A conformal image of the disc, of degree 7

The region is the image of |z| < 1 under f = z + z²/2 + z³/3 + z⁴/4 + 3z⁵/20 + z⁶/8 + z⁷/28. Bound the lowest eigenvalue λ of the continuum −∇² with a hard wall.

Bounds are rounded outwards (lower ones down, upper ones up). Gaps and percentages come from the printed bounds.

Here f′ = 1 + z + z² + z³ + 3z⁴/4 + 3z⁵/4 + z⁶/4. As (1 − z)f′ = 1 − z⁴/4 − z⁶/2 − z⁷/4 has a positive real part, f is close-to-convex and so one-to-one (Kaplan). Pulled back to the disc, with z = r exp(iθ), the problem is −∇²ψ = λ|f′|²ψ. The area is π(1 + 1/2 + 1/3 + 1/4 + 9/80 + 3/32 + 1/112) ≤ 2.29852π, so with j = 2.4048255…, Faber–Krahn gives λ ≥ j²/2.29852 ≥ 2.516. The trial state 1 − r² gives λ ≤ 1/(1/6 + 1/24 + 1/60 + 1/120 + 3/1120 + 3/1792 + 1/8064) ≤ 4.206. The torsion function solves −∇²w₁ = |f′|² term by term:

source | term of w₁ | ∫source×w₁/π
1 | (1 − r²)/4 | 0.2083147
r² | (1 − r⁴)/16 | 0.0744311
r⁴ | (1 − r⁶)/36 | 0.0388868
r⁶ | (1 − r⁸)/64 | 0.0240556
9r⁸/16 | 9(1 − r¹⁰)/1600 | 0.0092266
9r¹⁰/16 | (1 − r¹²)/256 | 0.0067060
r¹²/16 | (1 − r¹⁴)/3136 | 0.0005666
2r × cos θ | (r − r³)/4 × cos θ | 0.0854353
2r³ × cos θ | (r − r⁵)/12 × cos θ | 0.0449095
2r⁵ × cos θ | (r − r⁷)/24 × cos θ | 0.0278894
3r⁷/2 × cos θ | 3(r − r⁹)/160 × cos θ | 0.0143009
9r⁹/8 × cos θ | 3(r − r¹¹)/320 × cos θ | 0.0078107
3r¹¹/8 × cos θ | (r − r¹³)/448 × cos θ | 0.0019828
2r² × cos 2θ | (r² − r⁴)/6 × cos 2θ | 0.0299231
2r⁴ × cos 2θ | (r² − r⁶)/16 × cos 2θ | 0.0185454
3r⁶/2 × cos 2θ | (r² − r⁸)/40 × cos 2θ | 0.0094940
3r⁸/2 × cos 2θ | (r² − r¹⁰)/64 × cos 2θ | 0.0069044
3r¹⁰/8 × cos 2θ | 3(r² − r¹²)/1120 × cos 2θ | 0.0013130
2r³ × cos 3θ | (r³ − r⁵)/8 × cos 3θ | 109/8960
3r⁵/2 × cos 3θ | 3(r³ − r⁷)/80 × cos 3θ | 0.0062016
3r⁷/2 × cos 3θ | (r³ − r⁹)/48 × cos 3θ | 0.0044953
r⁹/2 × cos 3θ | (r³ − r¹¹)/224 × cos 3θ | 0.0011368
3r⁴/2 × cos 4θ | 3(r⁴ − r⁶)/40 × cos 4θ | 0.0035491
3r⁶/2 × cos 4θ | (r⁴ − r⁸)/32 × cos 4θ | 0.0025639
r⁸/2 × cos 4θ | (r⁴ − r¹⁰)/168 × cos 4θ | 0.0006466
3r⁵/2 × cos 5θ | (r⁵ − r⁷)/16 × cos 5θ | 5/3584
r⁷/2 × cos 5θ | (r⁵ − r⁹)/112 × cos 5θ | 0.0003499
r⁶/2 × cos 6θ | (r⁶ − r⁸)/56 × cos 6θ | 0.0000797

The last column adds up to m₁ ≤ 0.64328. The disc with the same torsional rigidity πm₁ has a lower level (Kohler-Jobin), so λ ≥ j²/√(8m₁) ≥ 2.5493. Iterate −∇²wₙ₊₁ = |f′|²wₙ exactly, with mₙ = ∫|f′|²wₙ/π and m₀ = area/π. Then wₙ has the energy m₂ₙ₋₁/m₂ₙ, an upper bound, and the variance m₂ₙ₋₂/m₂ₙ − (m₂ₙ₋₁/m₂ₙ)². From below, Payne–Rayner's (∫ψ)² ≥ (4π/λ)∫ψ² gives λ²ⁿ⁺¹ ≥ 4/m₂ₙ, and Temple can use λ₂ ≥ 5.03, twice Faber–Krahn's bound (Krahn–Szegő).

n | m₂ₙ₋₁ | m₂ₙ | variance | Payne–Rayner | Temple | upper | Temple's gap/upper | time so far
1 | 0.6432791 | 0.2415717 | 2.424 | 2.5488 | 1.638 | 2.663 | 38% | 5 ms
2 | 0.09365714 | 0.03650045 | 0.0344 | 2.5583 | 2.551 | 2.56592 | 0.58% | 30 ms
3 | 0.01423861 | 0.005555396 | 0.0012 | 2.5597 | 2.56254 | 2.56303 | 0.019% | 0.1 s

The best mixtures of the first two, three and four iterates put λ in [2.5567, 2.5634], [2.562897, 2.562915] and [2.562913, 2.562914]. Against the last upper bound, Faber–Krahn is 1.8% too low, and Kohler-Jobin 0.53%.